A waveguide of width 3 with two bulges

x | 0 | 2 | 6 | 8 | 11 | 13 | 17 | 21
ceiling | 3 | 6 | 5 | 6 | 4 | 3 | 1 | 0
floor | 0 | 0 | 1 | 0 | −1 | −1 | −2 | −3

Two hard walls run straight between these heights, and level beyond them. Bound the eigenvalues λₙ of −∇² below the continuum.

Bounds are rounded outwards (lower ones down, upper ones up), and all levels with the potential V are rounded down. Gaps and percentages come from the printed numbers.

The continuum's edge is π²/9 = 1.096623. A cross-section of width w costs at least V = π²/w², so the lowest level of −f″ + Vf is a lower bound. Trial states f(x) times the local transverse ground state instead see W = V + (π²(a² + ab + b²)/3 + (a − b)²/4)/w², where a and b are the floor's and ceiling's slopes. So every level of −f″ + Wf is an upper bound (Born–Huang).

x | w | a, b | Ww²
0 to 2 | 3 to 6 | 0, 3/2 | 7π²/4 + 9/16 = 17.83
2 to 6 | 6 to 4 | 1/4, −1/4 | 49π²/48 + 1/16 = 10.14
6 to 8 | 4 to 6 | −1/2, 1/2 | 13π²/12 + 1/4 = 10.94
8 to 11 | 6 to 5 | −1/3, −2/3 | 34π²/27 + 1/36 = 12.46
11 to 13 | 5 to 4 | 0, −1/2 | 13π²/12 + 1/16 = 10.75
13 to 17 | 4 to 3 | −1/4, −1/2 | 55π²/48 + 1/64 = 11.32
17 to 21 | 3 | −1/4, −1/4 | 17π²/16 = 10.49

At the energy edge − κ², the solution that decays on the left starts with f′/f = κ. By Sturm, a level lies lower exactly if f has a node or ends with f′/f < −κ. In unit steps, integrate with each step's least V at κ = 0.85, and with its largest W at κ = 0.74. The integration carries unrounded values.

to x | w there | least V | f′/f | largest W | f′/f
1 | 9/2 | 0.487 | 0.527 | 1.982 | 1.146
2 | 6 | 0.274 | 0.274 | 0.881 | 0.711
3 | 11/2 | 0.274 | 0.133 | 0.335 | 0.272
4 | 5 | 0.326 | 0.074 | 0.406 | 0.094
5 | 9/2 | 0.395 | 0.088 | 0.501 | 0.041
6 | 4 | 0.487 | 0.182 | 0.634 | 0.119
7 | 5 | 0.395 | 0.172 | 0.684 | 0.222
8 | 6 | 0.274 | 0.058 | 0.438 | 0.087
9 | 17/3 | 0.274 | −0.043 | 0.388 | −0.077
10 | 16/3 | 0.307 | −0.116 | 0.438 | −0.209
11 | 5 | 0.347 | −0.163 | 0.498 | −0.330
12 | 9/2 | 0.395 | −0.170 | 0.531 | −0.522
13 | 4 | 0.487 | −0.073 | 0.672 | −0.810
14 | 15/4 | 0.617 | 0.163 | 0.805 | −2.267
15 | 7/2 | 0.702 | 0.400 | 0.924 | node
16 | 13/4 | 0.806 | 0.576 | 1.072 | –
17 | 3 | 0.934 | 0.706 | 1.258 | –
18 | 3 | 1.097 | 0.822 | 1.165 | –
19 | 3 | 1.097 | 0.845 | 1.165 | –
20 | 3 | 1.097 | 0.849 | 1.165 | –
21 | 3 | 1.097 | 0.850 | 1.165 | –

The first ends above −0.85 with no node, so no level is below 0.3741. The second has a node, so λ₁ ≤ 0.5491. These and finer steps give these levels, where with V only the first is a bound:

step | levels with V | with W
1 | 0.3858, 0.4970, 0.6988, 0.9106, 1.0781 | 0.5461, 0.6840, 0.9194
1/4 | 0.4169, 0.5293, 0.7419, 0.9554 | 0.5005, 0.6322, 0.8586
1/32 | 0.4267, 0.5406, 0.7556, 0.9698 | 0.4883, 0.6192, 0.8426, 1.08690

Cutting off a lead 1.5 widths down with a Robin wall of coefficient κ leaves a tail that costs at least its threshold minus κ². So λₙ is at least the smaller of that and the cut region's n-th level, which finite elements bound by Lehmann–Goerisch. The same functions, with tails that decay at the rate κ, give upper bounds. Binding is the edge minus the upper bound.

n | κ | lower | upper | binding/edge | gap/binding
1 | 0.789 | 0.473851 | 0.473853 | 56.8% | 0.00032%
2 | 0.7058 | 0.598280 | 0.598282 | 45.4% | 0.00040%
3 | 0.5436 | 0.801016 | 0.801018 | 27.0% | 0.00068%
4 | 0.2538 | 1.03216 | 1.03218 | 5.88% | 0.031%

Neumann cuts at x = 0 and 21 leave level 5 at or above 1.156, so exactly four levels lie below the edge. Of the binding energies of the first four, in steps of 1/32, V gives 108%, 112%, 115% and 197%, and W gives 98%, 96%, 86% and 15%.